Casimir bounds for V₇ as a pair of butterflies sharing a wing tip

Sites 1, 3, 4, 6 are V⁴⁺ (s = 1/2); sites 2, 5, 7 are V³⁺ (s = 1). H = Σ J Sᵢ·Sⱼ over 10 bonds (model values, cm⁻¹):
J = 200 on 1–3, 1–4
J = 40 on 5–6, 6–7
J = 20 on 1–2, 2–3, 2–4, 4–5, 4–6
J = −10 on 5–7
Bound E₀, the lowest of its 432 energies, by splitting H into solvable pieces.

Bounds are rounded outwards (lower ones down, upper ones up). Gaps, the slack and its shares come from the printed numbers.

If H is a sum of pieces, E₀ is at least the sum of their lowest eigenvalues. S(A) sums the spins on the sites A, so S(A)² = Σ s(s+1) + 2Σ Sᵢ·Sⱼ. Two such spins of sizes a and b, coupled to c (written a ⊗ b → c), have S(A)·S(B) = [c(c+1) − a(a+1) − b(b+1)]/2.

Minimizing each bond, E₀ ≥ −4×20×(1/2)×(1 + 1) − 2×200×(1/2)×(1/2 + 1) − 20×(1/2)×(1/2 + 1) − 2×40×(1/2)×(1 + 1) − 10×1×1 = −485. That would need S₄·S(1,2,5,6) = −2×0.75 − 2×1 = −3.5, below its minimum −2.

A star is a site with some of its neighbours. A linear program shares the couplings among stars:
  20 S₄·S(1,2,5,6) ≥ −20×(1/2)×(3 + 1) = −40
  20 S₁·S(2,3,4) ≥ −20×(1/2)×(2 + 1) = −30
  160 S₁·S(3,4) ≥ −160×(1/2)×(1 + 1) = −160
  20 S₃·S(1,2) ≥ −20×(1/2)×(3/2 + 1) = −25
  40 S₆·S(5,7) ≥ −40×(1/2)×(2 + 1) = −60
  −10 S₅·S₇ ≥ −10×1×1 = −10
Pairs in several pieces get their full J: 160 + 2×20 = 200 on 1–3, 1–4. So E₀ ≥ −40 − 30 − 160 − 25 − 60 − 10 = −325. Triangles such as S(1,2,3)² gain nothing. Bicliques such as S(1,2)·S(3,4) gain nothing.

S(A)², S(B)² and S(A)·S(B) commute, so mixed pieces are solvable too, bonded or not:
  10 S(1,2,3,4)² ≥ 10×(1/2)×(3/2) = 7.5
  20 S₆·S(4,5,7) + 2 S(4,5,7)² is least at 1/2 ⊗ 5/2 → 2: 20×(−1.75) + 2×8.75 = −17.5
  180 S₁·S(3,4) − 10 S(3,4)² is least at 1/2 ⊗ 1 → 1/2: 180×(−1) − 10×2 = −200
  20 S₆·S(5,7) − 7 S(5,7)² is least at 1/2 ⊗ 2 → 3/2: 20×(−1.5) − 7×6 = −72
  16 S₄·S₅ ≥ −16×(1/2)×(1 + 1) = −16
  −4 S₄·S₇ ≥ −4×(1/2)×1 = −2
Pairs in several pieces get their full J: 180 + 20 = 200 on 1–3, 1–4; 20 − 20 = 0 on 3–4; 16 + 4 = 20 on 4–5; 4 − 4 = 0 on 4–7; 2×20 = 40 on 5–6, 6–7; 4 − 14 = −10 on 5–7. Subtract the squares' s(s+1) terms, 12×0.75 = 9. So E₀ ≥ 7.5 − 17.5 − 200 − 72 − 16 − 2 − 9 = −309.

Any state's mean energy bounds E₀ from above. A collinear state with 3, 4, 6 down frustrates 1–2, 4–6 and gives −2×50 − 2×20 − 4×10 + 5 + 10 = −165. In a coupled state Sᵢ acts as gᵢS(A) (projection theorem), with g = 1 at first. Joining A to B adds the energy K times the product S(A)·S(B), where K = Σ J gᵢgⱼ over the bonds between them:
  Align S(3,4) to 1: g = 1/2.
  Align S(5,7) to 2: g = 1/2, inner bonds −10×1 = −10.
  S₁ with S(3,4), 1/2 ⊗ 1 → 1/2: product (0.75 − 0.75 − 2)/2 = −1, K = 2×200×(1/2) = 200, energy −200; g scales by (0.75 − 1)/0.75 = −1/3 and 4/3.
  S(1,3,4) with S₂, 1/2 ⊗ 1 → 1/2: product (0.75 − 0.75 − 2)/2 = −1, K = 20×(−1/3) + 2×20×(2/3) = 20, energy −20; g scales by (0.75 − 1)/0.75 = −1/3 and 4/3.
  S(5,7) with S₆, 2 ⊗ 1/2 → 3/2: product (3.75 − 6 − 0.75)/2 = −1.5, K = 2×40×(1/2) = 40, energy −60; g scales by (6 − 1.5)/3.75 = 6/5 and −1/5.
  S(1,2,3,4) with S(5,6,7), 1/2 ⊗ 3/2 → 2: product (6 − 0.75 − 3.75)/2 = 0.75, K = 20×(−2/9)×(3/5) + 20×(−2/9)×(−1/5) = −16/9, energy −4/3.
So E₀ ≤ −10 − 200 − 20 − 60 − 4/3 = −874/3, with S = 2.

method | certified E₀ | relative gap to −293.10
10 bonds | ≥ −485.00 | 65%
+ 29 stars | ≥ −325.00 | 11%
+ 4 triangles | ≥ −325.00 | 11%
+ 2 bicliques | ≥ −325.00 | 11%
6 pieces as above | ≥ −309.00 | 5.4%
best mixed pieces found (<0.1 s) | ≥ −298.04 | 1.7%
SDP, ⟨O†O⟩ ≥ 0 for O linear in the spins (21 moments, <0.1 s) | ≥ −451.97 | 54%
SDP, O quadratic (174 moments, <0.1 s) | ≥ −293.29 | 0.065%
collinear | ≤ −165.00 | 44%
coupled | ≤ −291.33 | 0.60%
diagonalization (blocks ≤ 30, <0.1 s) | −293.11 to −293.10 | 0

Uncertified ⟨Sᵢ·Sⱼ⟩ in the ground state (coupled state in brackets): 0.322 (0.333) on 1–2, −0.514 (−0.500) on 1–3, −0.485 (−0.500) on 1–4, −0.622 (−0.667) on 2–3, −0.640 (−0.667) on 2–4, −0.324 (−0.100) on 4–5, 0.076 (0.033) on 4–6, −0.727 (−0.750) on 5–6, 0.985 (1.000) on 5–7, −0.767 (−0.750) on 6–7. The last split's slack, −293.1 + 309 = 15.9, divides among its pieces by how far their means in that state (from unrounded correlations) exceed their minima:
piece | mean | minimum | share
16 S₄·S₅ | −5.2 | −16 | 68%
−4 S₄·S₇ | 0.8 | −2 | 18%
10 S(1,2,3,4)² | 8.7 | 7.5 | 8%
20 S₆·S(4,5,7) + 2 S(4,5,7)² | −17.00 | −17.5 | 3%
20 S₆·S(5,7) − 7 S(5,7)² | −71.68 | −72 | 2%
180 S₁·S(3,4) − 10 S(3,4)² | −199.74 | −200 | 2%
Rounding makes the shares total 101%.

Diagonalization finds S = 2 for the ground state. It puts other total spins, led by 1, above −289.16, so at least 3.94 cm⁻¹ higher.